Where the heavier nuclei go in HeH₅⁶⁺ as a piece of the simple cubic lattice

Sites 1–6 are fixed at (0,0,1), (0,1,0), (0,1,1), (1,1,1), (1,2,1) and (2,1,1), in units of 1.4. Arrangement I has He on 1; II has He on 2; III has He on 3; IV has He on 4; V has He on 5; VI has He on 6. The other sites hold protons. An electron in ℝ³ has H = −½Δ − Σ Zᵢ/rᵢ in atomic units, Zᵢ being the 6 charges and rᵢ its distances to them. How do I, II, III, IV, V and VI rank by the ground energy E, and by E + U with the nuclear repulsion U?

Bounds are rounded outwards (lower ones down, upper ones up). Differences and the percentage come from the printed bounds.

First, each one's point group, its repulsion, and the upper bound from an atomic orbital exp(−Zᵢrᵢ) on the best site:
I (C₁): U = 6/1.4 + 7/√3.92 + 1/√5.88 + 1/2.8 + 5/√9.8 is in [10.18797, 10.18798]. Site 1 feels the potential 1/1.4 + 2/1.98 + 2/3.13 ≈ 2.36, and gives E ≤ −4.35.
II (C₁): U = 6/1.4 + 7/√3.92 + 2/√5.88 + 1/2.8 + 4/√9.8 is in [10.28093, 10.28094]. Site 2 feels the potential 1/1.4 + 2/1.98 + 1/2.42 + 1/3.13 ≈ 2.46, and gives E ≤ −4.44.
III (C₁): U = 8/1.4 + 6/√3.92 + 1/√5.88 + 2/2.8 + 3/√9.8 is in [10.82973, 10.82974]. Site 3 feels the potential 3/1.4 + 1/1.98 + 1/2.8 ≈ 3.01, and gives E ≤ −4.97.
IV (C₁): U = 8/1.4 + 7/√3.92 + 1/√5.88 + 1/2.8 + 3/√9.8 is in [10.97767, 10.97768]. Site 4 feels the potential 3/1.4 + 2/1.98 ≈ 3.15, and gives E ≤ −5.12.
V (C₁): U = 6/1.4 + 7/√3.92 + 2/√5.88 + 1/2.8 + 4/√9.8 is in [10.28093, 10.28094]. Site 5 feels the potential 1/1.4 + 2/1.98 + 1/2.42 + 1/3.13 ≈ 2.46, and gives E ≤ −4.44.
VI (C₁): U = 6/1.4 + 6/√3.92 + 1/√5.88 + 2/2.8 + 5/√9.8 is in [10.04004, 10.04005]. Site 6 feels the potential 1/1.4 + 1/1.98 + 1/2.8 + 2/3.13 ≈ 2.22, and gives E ≤ −4.20.

By Lieb's monotonicity theorem, E can't fall if none of the 15 distances shrinks. No matching of equal nuclei does that for any two of I, II, III, IV, V and VI.

Write E = −k²/2. Relative to −½Δ + k²/2, each k/rᵢ has the eigenvalue 1/n on the nth shell of Sturmians (hydrogen orbitals with exponent k) about its site. Raising these to 1/(N+1) past shell N can only strengthen the attraction, and dropping them only weaken it, so finite matrices enclose E (Birman–Schwinger). The table has these enclosures, and how many of the 15 pairs they order.
N | I | II | III | IV | V | VI | by E | by E+U | time
2 | [−6.76, −3.00] | [−6.76, −3.04] | [−6.80, −3.33] | [−6.80, −3.33] | [−6.76, −3.02] | [−6.75, −2.87] | 0 | 0 | 0.2 s
4 | [−4.97, −4.18] | [−5.01, −4.26] | [−5.36, −4.64] | [−5.39, −4.77] | [−5.00, −4.27] | [−4.89, −4.07] | 0 | 0 | 0.3 s
6 | [−4.71, −4.47] | [−4.77, −4.56] | [−5.18, −4.97] | [−5.25, −5.09] | [−4.77, −4.56] | [−4.58, −4.35] | 8 | 4 | 1.2 s
8 | [−4.647, −4.548] | [−4.718, −4.626] | [−5.130, −5.042] | [−5.215, −5.143] | [−4.717, −4.625] | [−4.515, −4.417] | 12 | 8 | 6.2 s

N = 8 leaves open I/II, I/V, II/V in E, and I/II, I/V, I/VI, II/V, II/VI, III/IV, V/VI in E + U. The ground state is invariant under its point group, and the same shells give a floor ρ under the second invariant level. So an invariant Gaussian trial function with variance σ² has Temple's E ≥ ⟨H⟩ − σ²/(ρ − ⟨H⟩).
I: 678 functions (41 s) give E ≤ ⟨H⟩ ≤ −4.606977 and σ² ≤ 0.000107; with ρ = −3.91, E(I) ≥ −4.606977 − 0.000107/0.696977 ≥ −4.60714.
II: 678 functions (39 s) give E ≤ ⟨H⟩ ≤ −4.681353 and σ² ≤ 0.000101; with ρ = −3.9, E(II) ≥ −4.681353 − 0.000101/0.781353 ≥ −4.68149.
III: 678 functions (34 s) give E ≤ ⟨H⟩ ≤ −5.097173 and σ² ≤ 0.000131; with ρ = −3.8, E(III) ≥ −5.097173 − 0.000131/1.297173 ≥ −5.09728.
IV: 678 functions (45 s) give E ≤ ⟨H⟩ ≤ −5.187050 and σ² ≤ 0.000140; with ρ = −3.82, E(IV) ≥ −5.187050 − 0.000140/1.36705 ≥ −5.18716.
V: 678 functions (30 s) give E ≤ ⟨H⟩ ≤ −4.679701 and σ² ≤ 9.38×10⁻⁵; with ρ = −3.9, E(V) ≥ −4.679701 − 9.38×10⁻⁵/0.779701 ≥ −4.67983.
VI: 678 functions (26 s) give E ≤ ⟨H⟩ ≤ −4.472740 and σ² ≤ 0.000124; with ρ = −3.94, E(VI) ≥ −4.472740 − 0.000124/0.53274 ≥ −4.47298.

With the best bounds above, the differences in E are III − IV in [0.08977, 0.08999], II − III in [0.41568, 0.41593], V − II in [0.00152, 0.00179], I − V in [0.07256, 0.07286] and VI − I in [0.13399, 0.13440]. So IV < III < II < V < I < VI. The widest enclosure is 0.034% of the least difference between IV and VI, 0.71407. The differences in E + U are I − VI in [0.01352, 0.01395], II − I in [0.01843, 0.01876], V − II in [0.00151, 0.00180], III − V in [0.13121, 0.13147] and IV − III in [0.05794, 0.05818]. So VI < I < II < V < III < IV.